Effective mass along ∇x from the ground state's density, in a tetragonal lattice with space group P4₂/n

In the infinite continuum, H = −∇² + (∇²√ρ)/√ρ has ground state √ρ, where

ρ = 1 + 0.3 C₁ + 0.3 C₂ − 0.3 C₃
C₁ = sin x sin z + sin y sin z
C₂ = sin x sin 2z − sin y sin 2z
C₃ = cos x cos y cos z

The coordinates are the phases of the reciprocal basis vectors, in which ∇² = ∂x² + ∂y² + 0.25∂z². For small k along ∇x the lowest band is φ|k|². Bound φ = m/m*, which is also a mean-field condensate's superfluid fraction at this density.

Bounds are rounded outwards (lower ones down, upper ones up). Percentages come from the printed numbers.

For periodic u, the state √ρ exp(iκ(x + u)) has energy κ²J, where J = ⟨ρ|∇(x + u)|²⟩ is a mean over the cell. The best u is exact to order κ², so φ = min J. Subdividing the cell proves 0.39 ≤ ρ ≤ 1.61, so φ ≥ 0.39. By Cauchy–Schwarz, any conserved current also gives a lower bound. A uniform one gives φ ≥ 1/⟨1/ρ⟩ ≥ 0.88, and straight streamlines (Leggett) the mean of each line's harmonic mean, φ ≥ 0.93. At fixed x, ρ averages to 1, so no u(x) improves on φ ≤ 1.

Any u has a residual r = ∇·ρ∇(x + u), and correcting it would lower J by exactly ⟨r (−∇·ρ∇)⁻¹ r⟩. Replacing ρ there by its extremes puts the minimum between J − R/0.39 and J − R/1.61, where R = ⟨r (−∇²)⁻¹ r⟩. These 39 waves are needed, with −∇²f = tf:

wave | t | mean square
f₁ = cos x sin z | 1.25 | 1/4
f₂ = cos x sin 2z | 2 | 1/4
f₃ = sin(x + y) cos z | 2.25 | 1/4
f₄ = sin(x − y) cos z | 2.25 | 1/4
f₅ = cos y sin z | 1.25 | 1/4
f₆ = sin(x + y) | 2 | 1/2
f₇ = sin(x − y) | 2 | 1/2
f₈ = cos y sin 2z | 2 | 1/4
f₉ = sin(x + y) cos 2z | 3 | 1/4
f₁₀ = sin(x − y) cos 2z | 3 | 1/4
f₁₁ = cos x sin 3z | 3.25 | 1/4
f₁₂ = cos y sin 3z | 3.25 | 1/4
f₁₃ = sin 2x | 4 | 1/2
f₁₄ = sin 2y | 4 | 1/2
f₁₅ = sin 2x cos z | 4.25 | 1/4
f₁₆ = sin(x + y) cos 3z | 4.25 | 1/4
f₁₇ = sin(x − y) cos 3z | 4.25 | 1/4
f₁₈ = sin 2x cos 2z | 5 | 1/4
f₁₉ = sin 2y cos 2z | 5 | 1/4
f₂₀ = cos(2x + y) sin z | 5.25 | 1/4
f₂₁ = cos(2x − y) sin z | 5.25 | 1/4
f₂₂ = cos(x + 2y) sin z | 5.25 | 1/4
f₂₃ = cos(x − 2y) sin z | 5.25 | 1/4
f₂₄ = cos(2x + y) sin 2z | 6 | 1/4
f₂₅ = cos(2x − y) sin 2z | 6 | 1/4
f₂₆ = cos(x + 2y) sin 2z | 6 | 1/4
f₂₇ = sin(x + y) cos 4z | 6 | 1/4
f₂₈ = sin(x − y) cos 4z | 6 | 1/4
f₂₉ = cos(x − 2y) sin 2z | 6 | 1/4
f₃₀ = sin 2x cos 3z | 6.25 | 1/4
f₃₁ = cos(2x + y) sin 3z | 7.25 | 1/4
f₃₂ = cos(2x − y) sin 3z | 7.25 | 1/4
f₃₃ = cos(x + 2y) sin 3z | 7.25 | 1/4
f₃₄ = cos(x − 2y) sin 3z | 7.25 | 1/4
f₃₅ = sin(2x + 2y) | 8 | 1/2
f₃₆ = sin 2x cos 4z | 8 | 1/4
f₃₇ = sin(2x − 2y) | 8 | 1/2
f₃₈ = sin(2x + 2y) cos 2z | 9 | 1/4
f₃₉ = sin(2x − 2y) cos 2z | 9 | 1/4

∇x·∇C₁ = f₁, ∇x·∇C₂ = f₂ and ∇x·∇C₃ = −0.5 f₃ − 0.5 f₄. So u = 0 has r = 0.3 f₁ + 0.3 f₂ + 0.15 f₃ + 0.15 f₄ and R = 0.3²×(1/4)/1.25 + 0.3²×(1/4)/2 + 0.15²×(1/4)/2.25 + 0.15²×(1/4)/2.25 ≈ 0.03425, giving 0.912 ≤ φ ≤ 0.979, which gains nothing from below. Next vary u in f₁, f₂, f₃ and f₄.

−∇·(C₁∇f₁) = (1/4) f₆ − (1/4) f₇ − (3/8) f₉ + (3/8) f₁₀ + (1/2) f₁₃ − (5/8) f₁₈
−∇·(C₂∇f₁) = −(3/16) f₃ + (3/16) f₄ + (7/16) f₁₅ + (7/16) f₁₆ − (7/16) f₁₇ − (11/16) f₃₀
−∇·(C₃∇f₁) = (1/8) f₈ + (5/16) f₂₄ + (5/16) f₂₅
−∇·(C₁∇f₂) = (3/8) f₃ − (3/8) f₄ + (5/8) f₁₅ − (5/8) f₁₆ + (5/8) f₁₇ − (7/8) f₃₀
−∇·(C₂∇f₂) = −(1/4) f₆ + (1/4) f₇ + (1/2) f₁₃ + (3/4) f₂₇ − (3/4) f₂₈ − f₃₆
−∇·(C₃∇f₂) = (1/8) f₅ + (3/8) f₁₂ + (5/16) f₂₀ + (5/16) f₂₁ + (7/16) f₃₁ + (7/16) f₃₂
−∇·(C₁∇f₃) = (3/8) f₂ + (3/8) f₈ − (7/8) f₂₄ − (7/8) f₂₆
−∇·(C₂∇f₃) = −(3/16) f₁ + (3/16) f₅ − (7/16) f₁₁ + (7/16) f₁₂ − (11/16) f₂₀ + (11/16) f₂₂ − (15/16) f₃₁ + (15/16) f₃₃
−∇·(C₃∇f₃) = (1/4) f₁₃ + (1/4) f₁₄ + (5/16) f₁₈ + (5/16) f₁₉ + (1/2) f₃₅ + (9/16) f₃₈
−∇·(C₁∇f₄) = −(3/8) f₂ + (3/8) f₈ − (7/8) f₂₅ + (7/8) f₂₉
−∇·(C₂∇f₄) = (3/16) f₁ + (3/16) f₅ + (7/16) f₁₁ + (7/16) f₁₂ − (11/16) f₂₁ − (11/16) f₂₃ − (15/16) f₃₂ − (15/16) f₃₄
−∇·(C₃∇f₄) = (1/4) f₁₃ − (1/4) f₁₄ + (5/16) f₁₈ − (5/16) f₁₉ + (1/2) f₃₇ + (9/16) f₃₉

With coefficients c₁, c₂, c₃ and c₄, J = 1 − 0.15 c₁ − 0.15 c₂ − 0.075 c₃ − 0.075 c₄ + 0.3125 c₁² − 0.028125 c₁c₃ + 0.028125 c₁c₄ + 0.5 c₂² + 0.05625 c₂c₃ − 0.05625 c₂c₄ + 0.5625 c₃² + 0.5625 c₄². Near its minimum, u = 0.24 f₁ + 0.15 f₂ + 0.07 f₃ + 0.07 f₄ has J ≈ 0.96576 and
r = −0.010875 f₃ − 0.004125 f₄ − 0.00225 f₅ − 0.00675 f₆ + 0.00675 f₇ − 0.00675 f₈ + 0.027 f₉ − 0.027 f₁₀ − 0.0015 f₁₂ − 0.048 f₁₃ − 0.059625 f₁₅ − 0.003375 f₁₆ + 0.003375 f₁₇ + 0.058125 f₁₈ + 0.0285 f₂₀ + 0.0285 f₂₁ − 0.0144375 f₂₂ + 0.0144375 f₂₃ + 0.040875 f₂₄ + 0.040875 f₂₅ + 0.018375 f₂₆ − 0.03375 f₂₇ + 0.03375 f₂₈ − 0.018375 f₂₉ + 0.088875 f₃₀ + 0.039375 f₃₁ + 0.039375 f₃₂ − 0.0196875 f₃₃ + 0.0196875 f₃₄ + 0.0105 f₃₅ + 0.045 f₃₆ + 0.0105 f₃₇ + 0.0118125 f₃₈ + 0.0118125 f₃₉.
Then R ≈ 0.00173 (its largest parts being 18% from f₃₀, 17% from f₁₃ and 12% from f₁₅), so 0.9613 ≤ φ ≤ 0.9647. The best u has the symmetry of ∇x·∇ρ, and all such waves up to a cutoff give:

symmetrized waves in u | J ≤ | φ ≥ | φ ≤ | width/(1 − φ) | time
8 with t ≤ 2.25 | 0.9658 | 0.9614 | 0.9647 | 9.1% | 0.7 ms
18 with t ≤ 4.25 | 0.9651 | 0.9622 | 0.9644 | 6.1% | 0.7 ms
40 with t ≤ 7.25 | 0.96403 | 0.96357 | 0.96392 | 0.97% | 0.9 ms
90 with t ≤ 12.25 | 0.963865 | 0.963767 | 0.963842 | 0.21% | 2 ms
206 with t ≤ 21 | 0.9638228 | 0.9638165 | 0.9638213 | 0.013% | 3 ms
456 with t ≤ 36.25 | 0.96381997 | 0.96381968 | 0.96381991 | 0.00064% | 14 ms

So 1.03753822 ≤ m*/m ≤ 1.03753848. Second order in ρ − 1 gives 1 − 0.03425, which is provably too high, by about 5.3% of 1 − φ. Along ∇z, φ lies in [0.9655, 0.9656], so that direction is lighter.

Changing the modulation gives:

ρ | second order | certified φ
1 + 0.15 C₁ + 0.15 C₂ − 0.15 C₃ | 0.9914 | [0.9913, 0.9914]
1 + 0.3 C₂ − 0.3 C₃ | 0.9838 | [0.9832, 0.9833]
1 + 0.3 C₁ − 0.3 C₃ | 0.9770 | [0.9762, 0.9763]
1 + 0.3 C₁ + 0.3 C₂ | 0.9708 | [0.9692, 0.9693]